Order of two Bloch levels at Γ in a simple cubic lattice with space group Pn3̄m

A particle in the infinite continuum has H = −∇² + V, with

V = 5 C₁ − 0.6 C₂
C₁ = cos x cos y cos z
C₂ = sin 3x sin y + sin 3x sin z + cyclic

Lengths are in units of a/2π and energies of (2πħ/a)²/2m, for a cube of side a. Reciprocal vectors G = (h, j, l) have integer entries, and |G|² = h² + j² + l².

At Bloch vector k = (0, 0, 0), sector A is even under (x, y, z) → (−x, y + π, z + π) and (x, −z + π, −y + π), and odd under (x + π, −y, z + π). Sector B is even under (z, y, x) and (y, x, z), and odd under (x + π, y + π, −z). Bound their lowest levels, E_A and E_B, and Δ = E_B − E_A. “+ cyclic” adds the two images, under x → y → z → x, of all the terms before it in its sum.

Bounds are rounded outwards (lower ones down, upper ones up), and each term in a sum's upper bound is rounded up. Percentages, and bounds on Δ for this V, come from the printed numbers.

Term by term V ≥ −(5×1 + 0.6×6) = −8.6, and subdividing the cell proves V ≥ v = −5.22.

Sector A has symmetrized waves of kinetic energy 1, 2, 3, …, of which seven are needed.

function | kinetic energy t | mean square
f₁ = cos x | 1 | 1/2
f₂ = cos y cos z | 2 | 1/4
f₃ = sin 2x sin y + sin 2x sin z | 5 | 1/2
f₄ = cos 2x cos y cos z | 6 | 1/8
f₅ = cos x sin 3y sin z + cos x sin y sin 3z | 11 | 1/4
f₆ = sin 2x sin 3y + sin 2x sin 3z | 13 | 1/2
f₇ = sin 4x sin y + sin 4x sin z | 17 | 1/2

C₁f₁ = (1/2) f₂ + (1/2) f₄
C₂f₁ = (1/2) f₃ + f₅ + (1/2) f₆ + (1/2) f₇
Vf₁ = 2.5 f₂ − 0.3 f₃ + 2.5 f₄ − 0.6 f₅ − 0.3 f₆ − 0.3 f₇

So f₁ has energy θ = 1, and squared couplings (after normalization) w₂ = 2.5²/2 = 3.125, w₃ = 0.3² = 0.09, w₄ = 2.5²/4 = 1.5625, w₅ = 0.6²/2 = 0.18, w₆ = 0.3² = 0.09 and w₇ = 0.3² = 0.09. Orthogonal to f₁, H ≥ t + v ≥ 2 − 5.22 = −3.22. By the Schur complement, any E below −3.22 with Σ w/(t + v − E) ≤ θ − E is a lower bound. At E = −3.92 the sum is 3.125/0.7 + 0.09/3.7 + 1.5625/4.7 + 0.18/9.7 + 0.09/11.7 + 0.09/15.7 ≤ 4.465 + 0.025 + 0.333 + 0.019 + 0.008 + 0.006 = 4.856, and θ − E = 4.92, so E_A ≥ −3.92. Temple's inequality gives nothing from f₁, since −3.22, the bound on the sector's second level, doesn't exceed θ. V averages 0 in f₂, so f₁ + u f₂ has energy (1 + 2.5 u + u²)/(1 + 0.5 u²), and u = −1.1 gives E_A ≤ −0.33.

Sector B starts at t = 1, 3, 5, …, of which seven are needed.

function | t | mean square
g₁ = sin x + sin y + sin z | 1 | 3/2
g₂ = cos 2x sin y + cos 2x sin z + cyclic | 5 | 3/2
g₃ = sin 2x cos y cos z + cyclic | 6 | 3/8
g₄ = sin 3x + sin 3y + sin 3z | 9 | 3/2
g₅ = sin 3x sin y sin z + cyclic | 11 | 3/8
g₆ = sin 3x cos 2y + sin 3x cos 2z + cyclic | 13 | 3/2
g₇ = cos 4x sin y + cos 4x sin z + cyclic | 17 | 3/2

C₁g₁ = (1/2) g₃
C₂g₁ = (1/2) g₂ + g₄ + 2 g₅ − (1/2) g₆ − (1/2) g₇
Vg₁ = −0.3 g₂ + 2.5 g₃ − 0.6 g₄ − 1.2 g₅ + 0.3 g₆ + 0.3 g₇

Here θ = 1, and w₂ = 0.3² = 0.09, w₃ = 2.5²/4 = 1.5625, w₄ = 0.6² = 0.36, w₅ = 1.2²/4 = 0.36, w₆ = 0.3² = 0.09 and w₇ = 0.3² = 0.09. E must stay below 3 − 5.22 = −2.22. At E = −2.23 the sum is 0.09/2.01 + 1.5625/3.01 + 0.36/6.01 + 0.36/8.01 + 0.09/10.01 + 0.09/14.01 ≤ 0.045 + 0.520 + 0.060 + 0.045 + 0.009 + 0.007 = 0.686, and θ − E = 3.23, so E_B ≥ −2.23. Temple fails, as −2.22 ≤ θ. V averages −0.6 in g₃, so g₁ + u g₃ has energy (1 + 1.25 u + 1.35 u²)/(1 + 0.25 u²), and u = −0.53 gives E_B ≤ 0.67.

So far −1.9 ≤ Δ ≤ 4.59, which leaves the order open. Now let P project on a sector's n functions of least kinetic energy, listed above or not. Ritz's upper bound ignores the rest. Schur's lower bound keeps the couplings to them, but lowers V to −5.22 among them. Aronszajn's lowers W = V + 5.22 ≥ 0 to WP(PWP)⁻¹PW, and also bounds the second level, which Temple's inequality needs.

sector | n | Ritz (upper) | Schur | Aronszajn | Temple | (upper − best lower)/splitting | time
A | 1 | 1.00 | −3.92 | −3.35 | no bound | 328% | 3 ms
A | 3 | −0.33 | −1.78 | −1.42 | −51.75 | 82% | 3 ms
A | 7 | −0.79 | −0.98 | −0.95 | −1.17 | 12% | 3 ms
A | 17 | −0.877 | −0.906 | −0.903 | −0.973 | 2.0% | 4 ms
A | 40 | −0.89718 | −0.89794 | −0.89791 | −0.90262 | 0.055% | 6 ms
A | 88 | −0.8978262 | −0.8978313 | −0.8978312 | −0.8978922 | 0.00038% | 20 ms
B | 1 | 1.00 | −2.23 | −2.23 | no bound | 243% | 4 ms
B | 3 | 0.98 | −0.65 | −0.32 | −1.50 | 98% | 4 ms
B | 7 | 0.451 | 0.418 | 0.422 | 0.322 | 2.2% | 5 ms
B | 16 | 0.4310 | 0.4288 | 0.4289 | 0.4127 | 0.16% | 5 ms
B | 36 | 0.4292263 | 0.4292173 | 0.4292175 | 0.4290738 | 0.00066% | 11 ms

Hence 1.3270437 ≤ Δ ≤ 1.3270575, and A is lower. Among all the levels at this k (uncertified), E_A is shared by bands 2 to 4 and E_B is band 5.

First-order perturbation theory gives Δ = 0, missing the splitting. Second order gives 1 − 3.125/1 − 0.09/4 − 1.5625/5 − 0.18/10 − 0.09/12 − 0.09/16 ≈ −2.491 for A, which is provably too low, by about 120% of |Δ|. For B it gives 1 − 0.09/4 − 1.5625/5 − 0.36/8 − 0.36/10 − 0.09/12 − 0.09/16 ≈ 0.571, which is provably too high, by about 11% of |Δ|.

By Hellmann–Feynman, ⟨C⟩ is a level's slope in that term's amplitude. Every term has mean 0 in f₁ and g₁. The means in the converged states are uncertified, and the last column is proved.

term | mean in state A | in state B | Δ without the term
C₁ | −0.54 | −0.19 | [−0.0525, −0.0524]
C₂ | 0.17 | 0.56 | [1.50, 1.51]

Removing C₁ reverses the order.